Density-matrix bounds for HCS⁺ as S–C–H bends, (4e, 4o)

The model geometry is linear, with these bond lengths in Å: C–S 1.48; C–H 1.10. From there the angle S–C–H is set to θ = 90°, 105°, 120°, 135°, 150°, 165° and 180°. At each point H is the Coulomb Hamiltonian of 4 electrons in the 4 natural orbitals of a ¹A′ CASSCF/cc-pVDZ solution, with 9 inner orbitals (8 a′, 1 a″) kept full. This finite model is defined by its integrals in double precision, and its lower bounds say nothing about the continuum.

Orbitals at 165° (Cs labels; main atomic weights):
1 (a″): π(C–S); S 3p 60%, C 2p 39%
2 (a′): in-plane π(C–S); S 3p 58%, C 2p 39%
3 (a′): in-plane π*(C–S); C 2p 56%, S 3p 40%
4 (a″): π*(C–S); C 2p 59%, S 3p 39%

E(θ) is H's lowest singlet eigenvalue, in millihartree (mEh) from −435.627 hartree. The correlation energy will mean its depth below the restricted Hartree–Fock solution of H that is reached from Φ, the closed-shell determinant of these orbitals with most weight in that state. How do the lower bounds hold up along this path, and do MP2 or coupled cluster fall below them?

Energy bounds are rounded outwards (lower ones down, upper ones up), and MP2, CCSD and CCSD(T) energies towards E. The bounds' gaps, and the percentages that follow, come from the printed numbers.

⟨H⟩ is linear in the one- and two-electron density matrices (the moments), so its minimum under conditions that every state obeys is a lower bound, here certified in interval arithmetic. The minimizing moments are called the optimum. With annihilators a, occupations n = a†a and their total N, ⟨B†B⟩ ≥ 0 for any linear combination B of monomials aa (D), a†a† (Q) or a†a (G). For aaa (T1) or a†aa (T2), the three-electron terms cancel in ⟨B†B + BB†⟩ ≥ 0. The moments are spin-invariant, and obey the sum rules ⟨X(N − 4)⟩ = ⟨XS_z⟩ = 0 for X = 1 or a†a.

Full CI gives the trial state Ψ (¹A′), which is numerically exact, so the gaps below are the lower bounds' own slack.
θ | natural occupations | weight of Φ | correlation energy | E ≤
90° | 1.92 1.85 0.15 0.08 | 0.89 | 84.7 | 23.555
105° | 1.92 1.85 0.14 0.08 | 0.89 | 87.9 | −9.242
120° | 1.92 1.87 0.13 0.08 | 0.90 | 85.4 | −35.049
135° | 1.92 1.89 0.11 0.08 | 0.91 | 81.3 | −54.222
150° | 1.92 1.91 0.09 0.08 | 0.92 | 77.2 | −67.164
165° | 1.92 1.92 0.08 0.08 | 0.92 | 74.0 | −74.330
180° | 1.92 1.92 0.08 0.08 | 0.92 | 72.6 | −76.502

Lower bounds, with each gap as a share of the correlation energy:
θ | DQ | DQG | DQG+T1 | DQG+T1+T2
90° | −193 (256%) | 18.52 (5.9%) | 21.702 (2.2%) | 22.894 (0.78%)
105° | −228 (249%) | −13.91 (5.3%) | −11.37 (2.4%) | −10.095 (0.97%)
120° | −250 (252%) | −39.20 (4.9%) | −37.30 (2.6%) | −36.000 (1.1%)
135° | −262 (256%) | −57.89 (4.5%) | −56.47 (2.8%) | −55.203 (1.2%)
150° | −268 (260%) | −70.45 (4.3%) | −69.38 (2.9%) | −68.143 (1.3%)
165° | −270.0 (264%) | −77.40 (4.1%) | −76.54 (3.0%) | −75.306 (1.3%)
180° | −270.6 (267%) | −79.50 (4.1%) | −78.72 (3.1%) | −77.478 (1.3%)
mean seconds | 0.03 | 0.06 | 0.08 | 0.2

Next is the DQG optimum, uncertified. An eigenvalue is the least value of a condition's mean square over B with coefficients of norm 1 (– if above −10⁻⁵).
θ | DQG gap | largest difference from Ψ's occupations | T1 eigenvalue | T2 eigenvalue | gap closed by T1
90° | 5.035 | 0.016 | −0.015 | −0.022 | 63%
105° | 4.668 | 0.015 | −0.011 | −0.017 | 54%
120° | 4.151 | 0.014 | −0.0075 | −0.012 | 46%
135° | 3.668 | 0.012 | −0.0049 | −0.0079 | 39%
150° | 3.286 | 0.010 | −0.0031 | −0.0053 | 33%
165° | 3.07 | 0.0093 | −0.0022 | −0.0040 | 28%
180° | 2.998 | 0.0088 | −0.0019 | −0.0037 | 26%

At 90°, where the DQG gap is largest in mEh, Ψ has the leading weights |2200⟩ 0.891, |2020⟩ 0.053, |1111⟩ 0.030 (digits are occupations of that point's natural orbitals, in order). The DQG optimum violates T1, for example on orbitals 2 [in-plane π(C–S)], 3 [in-plane π*(C–S)] and 4 [π*(C–S)]. Take B₁ = a₄↓a₃↑a₂↑ and B₂ = a₄↑a₃↑a₂↓ (braces are anticommutators).
rounded mean of | Ψ | DQG
{B₁†, B₁} = n₂↑n₃↑n₄↓ + (1−n₂↑)(1−n₃↑)(1−n₄↓) = 1 − n₂↑ − n₃↑ − n₄↓ + n₂↑n₃↑ + n₂↑n₄↓ + n₃↑n₄↓ | 0.007 | 0.004
{B₂†, B₂} = n₂↓n₃↑n₄↑ + (1−n₂↓)(1−n₃↑)(1−n₄↑) | 0.004 | −0.001
{B₁†, B₂} = [n₃↑ + (1−n₃↑)]a†₂↑a†₄↓a₄↑a₂↓ = a†₂↑a†₄↓a₄↑a₂↓ | 0.005 | 0.008
The last column's −0.001 for B₂ is already impossible, and the cross term makes it worse. For B = B₁ − B₂, ⟨B†B + BB†⟩ = 0.004 − 0.001 − 2×0.008 = −0.013, against 0.001 in Ψ. Alone, this 2×2 block gives E ≥ 19.26, closing 15% of the gap.

At 165°, Ψ has the leading weights |2200⟩ 0.923, |1111⟩ 0.027, |2020⟩ 0.024. The DQG optimum violates T1, for example on orbitals 1 [π(C–S)], 2 [in-plane π(C–S)] and 3 [in-plane π*(C–S)]. Take B₁ = a₃↓a₂↑a₁↑ and B₂ = a₃↑a₂↑a₁↓.
rounded mean of | Ψ | DQG
{B₁†, B₁} = n₁↑n₂↑n₃↓ + (1−n₁↑)(1−n₂↑)(1−n₃↓) = 1 − n₁↑ − n₂↑ − n₃↓ + n₁↑n₂↑ + n₁↑n₃↓ + n₂↑n₃↓ | 0.0067 | 0.0059
{B₂†, B₂} = n₁↓n₂↑n₃↑ + (1−n₁↓)(1−n₂↑)(1−n₃↑) | 0.0027 | 0.0033
{B₁†, B₂} = [n₂↑ + (1−n₂↑)]a†₁↑a†₃↓a₃↑a₁↓ = a†₁↑a†₃↓a₃↑a₁↓ | 0.0042 | 0.0058
In the last column the cross term's size exceeds the Cauchy–Schwarz limit √(0.0059×0.0033) = 0.0044. For B = B₁ − B₂, ⟨B†B + BB†⟩ = 0.0059 + 0.0033 − 2×0.0058 = −0.0024, against 0.0010 in Ψ. Alone, this 2×2 block gives E ≥ −77.34, closing 2.0% of the gap.

At 180°, Ψ has the leading weights |2200⟩ 0.925, |1111⟩ 0.027, |0220⟩ 0.022. The DQG optimum violates T1, for example on orbitals 1, 2 [π(C–S)] and 4 [π*(C–S)]. Take B₁ = a₄↓a₂↑a₁↑ and B₂ = a₄↑a₂↑a₁↓.
rounded mean of | Ψ | DQG
{B₁†, B₁} = n₁↑n₂↑n₄↓ + (1−n₁↑)(1−n₂↑)(1−n₄↓) = 1 − n₁↑ − n₂↑ − n₄↓ + n₁↑n₂↑ + n₁↑n₄↓ + n₂↑n₄↓ | 0.0071 | 0.0065
{B₂†, B₂} = n₁↓n₂↑n₄↑ + (1−n₁↓)(1−n₂↑)(1−n₄↑) | 0.0025 | 0.0030
{B₁†, B₂} = [n₂↑ + (1−n₂↑)]a†₁↑a†₄↓a₄↑a₁↓ = a†₁↑a†₄↓a₄↑a₁↓ | 0.0041 | 0.0057
In the last column the cross term's size exceeds the Cauchy–Schwarz limit √(0.0065×0.0030) = 0.0044. For B = B₁ − B₂, ⟨B†B + BB†⟩ = 0.0065 + 0.0030 − 2×0.0057 = −0.0019, against 0.0014 in Ψ. Alone, this 2×2 block gives E ≥ −79.42, closing 2.7% of the gap.

MP2, CCSD (iterated from the CISD amplitudes) and CCSD(T) are floating-point values for the same H, on the restricted Hartree–Fock solution that Φ relaxes to.
θ | HOMO–LUMO gap (hartree) | MP2 | CCSD | CCSD(T)
90° | 0.52 | 49.1 | 25.6 | 24.52
105° | 0.52 | 13.1 | −7.52 | −8.27
120° | 0.54 | −16.0 | −33.43 | −34.10
135° | 0.56 | −37.5 | −52.58 | −53.32
150° | 0.58 | −52.1 | −65.50 | −66.32
165° | 0.60 | −60.3 | −72.64 | −73.52
180° | 0.60 | −62.9 | −74.77 | −75.69
All the values shown lie above the upper bounds, and so above E.

One point's lower bound and another's upper bound enclose E(90°) − E(180°), which the trial energies put at 100.057.
conditions | at least | at most | width over that
DQG | 18.52 − (−76.502) = 95.022 | 23.555 − (−79.50) = 103.055 | 8.0%
DQG+T1 | 21.702 − (−76.502) = 98.204 | 23.555 − (−78.72) = 102.275 | 4.1%
DQG+T1+T2 | 22.894 − (−76.502) = 99.396 | 23.555 − (−77.478) = 101.033 | 1.6%
DQG+T1+T2 proves that 180° is the lowest of these points in this orbital space, whereas DQG+T1 cannot rule out 165°.